A two-dimensional donor in a disc with a magnetic field: Temple and Lehmann bounds

In effective atomic units, H = ½(−i∇ + A)² − 1/r acts in the 2D continuum region r < 8, with ψ = 0 at r = 8. The vector potential A_φ = 0.05r describes a uniform field B = 0.1. States go as e^(imφ). Enclose E, the second level with m = −2. Levels are counted within that sector.

Bounds, including intermediate ones, are rounded outwards (lower ones down, upper ones up). Gaps and percentages come from the printed numbers.

If E < ρ ≤ E₃, the third level, then (H − E)(H − ρ) ≥ 0. That gives Temple's E ≥ ⟨H⟩ − variance/(ρ − ⟨H⟩) whenever ⟨H⟩ < ρ. Here ½(m/r + A_φ)² = 2/r² − 0.1 + 0.00125r². The terms −0.1 + 0.00125r² are at least −0.1. Removing the wall at r = 8 lowers every level, to the Coulomb level n = 2 + 5/2 = 9/2, so E₃ ≥ −1²/(2·4.5²) − 0.1 ≥ −0.1247. A share 0.28 of the kinetic energy holds −1/r above its level n = 5/2, −0.08/0.28. The other 0.72 sees the empty cavity, whose third level exceeds 1.054, so E₃ ≥ 0.72·1.054 − 0.08/0.28 − 0.1 ≥ 0.3731. The tangent 1/r ≤ (39/32)/r² + 8/39 turns the empty cavity's Bessel order 2 into 5/4. That function's third positive zero exceeds 10.54, so E₃ ≥ 10.54²/128 − 8/39 − 0.1 ≥ 0.5627. Rounding down, take ρ = 0.56.

Put r = 8x and write the radial function as r² f(x). On 0 < x < 1,
  Hf = [−25x f″ − 125f′ − (400 + 320x − 256x³)f]/(3200x).
The measure is x⁵ dx, and f needs f(1) = 0. The first three basis functions are
  f₁ = 1 − x,  Hf₁ = −(11/128)/x + 1/40 + (1/10)x + (2/25)x² − (2/25)x³
  f₂ = x − x²,  Hf₂ = −(5/128)/x − 1/32 + (1/40)x + (1/10)x² + (2/25)x³ − (2/25)x⁴
  f₃ = x² − x³,  Hf₃ = −3/32 + (5/128)x + (1/40)x² + (1/10)x³ + (2/25)x⁴ − (2/25)x⁵
i, j | ⟨fᵢ, fⱼ⟩ | ⟨fᵢ, Hfⱼ⟩ | ⟨Hfᵢ, Hfⱼ⟩
1, 1 | 1/168 | −527/2016000 | 424207/2252800000
1, 2 | 1/252 | −1091/22176000 | ≈2.04343332e-4
2, 2 | 1/360 | 169/1848000 | ≈2.41210853e-4
1, 3 | 1/360 | 443/9856000 | ≈2.19864050e-4
2, 3 | 1/495 | 11419/76876800 | ≈2.72454218e-4
3, 3 | 1/660 | 5479/28828800 | ≈3.16980978e-4

The 2×2 secular equation ε² − 0.265023ε − 0.0334365 ≈ 0 has roots −0.093310 and 0.35834 (rounded up), so E ≤ 0.35834. Lehmann's vector, which maximizes the Temple bound, is near
  f = 2f₁ − f₂ = 2 − 3x + x²,
  Hf = −(17/128)/x + 13/160 + (7/40)x + (3/50)x² − (6/25)x³ + (2/25)x⁴,
with ⟨H⟩ = −4199/59400 ≈ −0.0707 and variance 0.01153. Subtracting 0.01153/0.6307 ≈ 0.0183 gives E ≥ −0.0890.
The 3×3 secular equation ε³ − 1.16311ε² + 0.0918492ε + 0.0214594 ≈ 0 has roots −0.098989, 0.20510 and 1.0571 (rounded up), so E ≤ 0.20510. Lehmann's vector is near
  f = 8f₁ − 21f₂ + 12f₃ = 8 − 29x + 33x² − 12x³,
  Hf = (17/128)/x − 43/160 + (119/160)x − (29/25)x² − (28/25)x³ + (66/25)x⁴ − (24/25)x⁵,
with ⟨H⟩ = 182323/858000 ≈ 0.2125 and variance 0.006621. Subtracting 0.006621/0.3475 ≈ 0.0191 gives E ≥ 0.1934.

More polynomials close the gap, which is given relative to Δ = E₃ − E ≈ 0.465:
functions | Ritz upper | Temple with Ritz's vector | Lehmann lower | gap/Δ | seconds
2 | 0.36 | −1.05 | −0.09 | 0.97 | 0.002
3 | 0.206 | 0.153 | 0.194 | 0.026 | 0.004
4 | 0.2015 | 0.1966 | 0.1985 | 0.0065 | 0.005
5 | 0.20094 | 0.19942 | 0.20051 | 9.2e-4 | 0.006
7 | 0.2008731 | 0.2008658 | 0.2008702 | 6.2e-6 | 0.009
9 | 0.2008728493 | 0.2008728381 | 0.2008728450 | 9.2e-9 | 0.01

The lower bound that each floor gives, with three functions (the last is min Hψ/ψ for a polynomial with two nodes):
floor | ρ | Lehmann
free atom | −0.1247 | no bound
shared kinetic energy | 0.3731 | 0.1750
inverse-square tangent | 0.5627 | 0.1941
local energy | 0.666 | 0.1980
At ρ = 0.56, raising the lower bound from 0.194 to 0.2008728450 closes 57% of the 3-function gap.

Local-energy bounds on the same level with ∂ψ/∂r = −σψ at r = 8:
σ | lower | upper
0 | 0.02745 | 0.02746
0.1 | 0.04365 | 0.04366
1 | 0.12773 | 0.12774
∞ (ψ = 0) | 0.20087 | 0.20088